A particle in a convex triangle

The vertices are A(0, 0), B(3, 1) and C(2, 2). Bound the lowest eigenvalue λ of the continuum −∇² with hard walls.

Bounds are rounded outwards (lower ones down, upper ones up), and mean energies are rounded up. Gaps come from the printed bounds.

Each side has a linear function d that vanishes on it, and a point's distance from it is d/|∇d|.

side | function | length | value at (2, 5/4) | length/distance
AB | d₁ = 3y − x | √10 | 7/4 | 40/7
BC | d₂ = 4 − x − y | √2 | 3/4 | 8/3
CA | d₃ = x − y | 2√2 | 3/4 | 16/3

The area is S = 2, the perimeter P = 7.4049, and the last column adds up to Q = 13.714. As d₁ + d₂ + 2d₃ = 4, the inradius is R ≤ 4/(√10 + √2 + 2√2) ≤ 0.5402. With j = 2.4048255… the first zero of J₀, the classical inequalities for convex regions give:

name | inequality | bound
Hersch | λ ≥ (π/2R)² | 8.455
Makai | λ ≥ (πP/4S)² | 8.455
Faber–Krahn | λ ≥ πj²/S | 9.084
Pólya–Szegő | λ ≤ j²Q/2S | 19.83
Pólya | λ ≤ (πP/2S)² | 33.83

Next, |∇ψ|² = (∂yψ)² + (∂xψ)². The longest chords in these directions are (4/3)×(0, 1) (between C and (2, 2/3)) and 2×(1, 0) (between B and (1, 1)). On a chord t×v, the squared derivative along v costs at least π²/t², so λ ≥ π²(9/16 + 1/4) ≥ 8.019.

Barta's bound is the infimum of −∇²φ/φ for a positive φ. With φ = d₁ d₂^0.9 d₃ that ratio is

0.18/d₂² + 3.6/(d₁d₂) + 8/(d₁d₃).

Exact Bernstein coefficients on 21 triangles show it to be at least 9.06. At (2, 1.3), where d = (1.9, 0.7, 0.7), it is 9.089. This bound is below Faber–Krahn's.

Crouzeix–Raviart elements prove λ₂ ≥ 24.6, so Temple's bound is mean − variance/(24.6 − mean). The trial states are d₁d₂d₃ times a polynomial. The mean energy and variance below belong to the polynomial that is best for Temple, and Rayleigh's upper bound has its own.

degree | terms | mean | variance | Temple | Rayleigh | gap/Rayleigh | time
0 | 1 | 17.51 | 245 | no bound | 17.51 | – | 4 ms
1 | 3 | 14.584 | 58.34 | 8.75 | 14.49 | 40% | 5 ms
2 | 6 | 14.67 | 22.3 | 12.42 | 14.22 | 13% | 6 ms
4 | 15 | 13.903 | 0.72 | 13.835 | 13.887 | 0.37% | 10 ms
6 | 28 | 13.879752 | 0.010 | 13.87881 | 13.87960 | 0.0057% | 20 ms
8 | 45 | 13.879551 | 7.8×10⁻⁵ | 13.879543 | 13.879551 | 5.8×10⁻⁵% | 20 ms

Lehmann–Goerisch with 336 quintic finite-element functions gives 13.8795498 ≤ λ ≤ 13.8795511. Rayleigh's 13.879551 remains the best upper bound.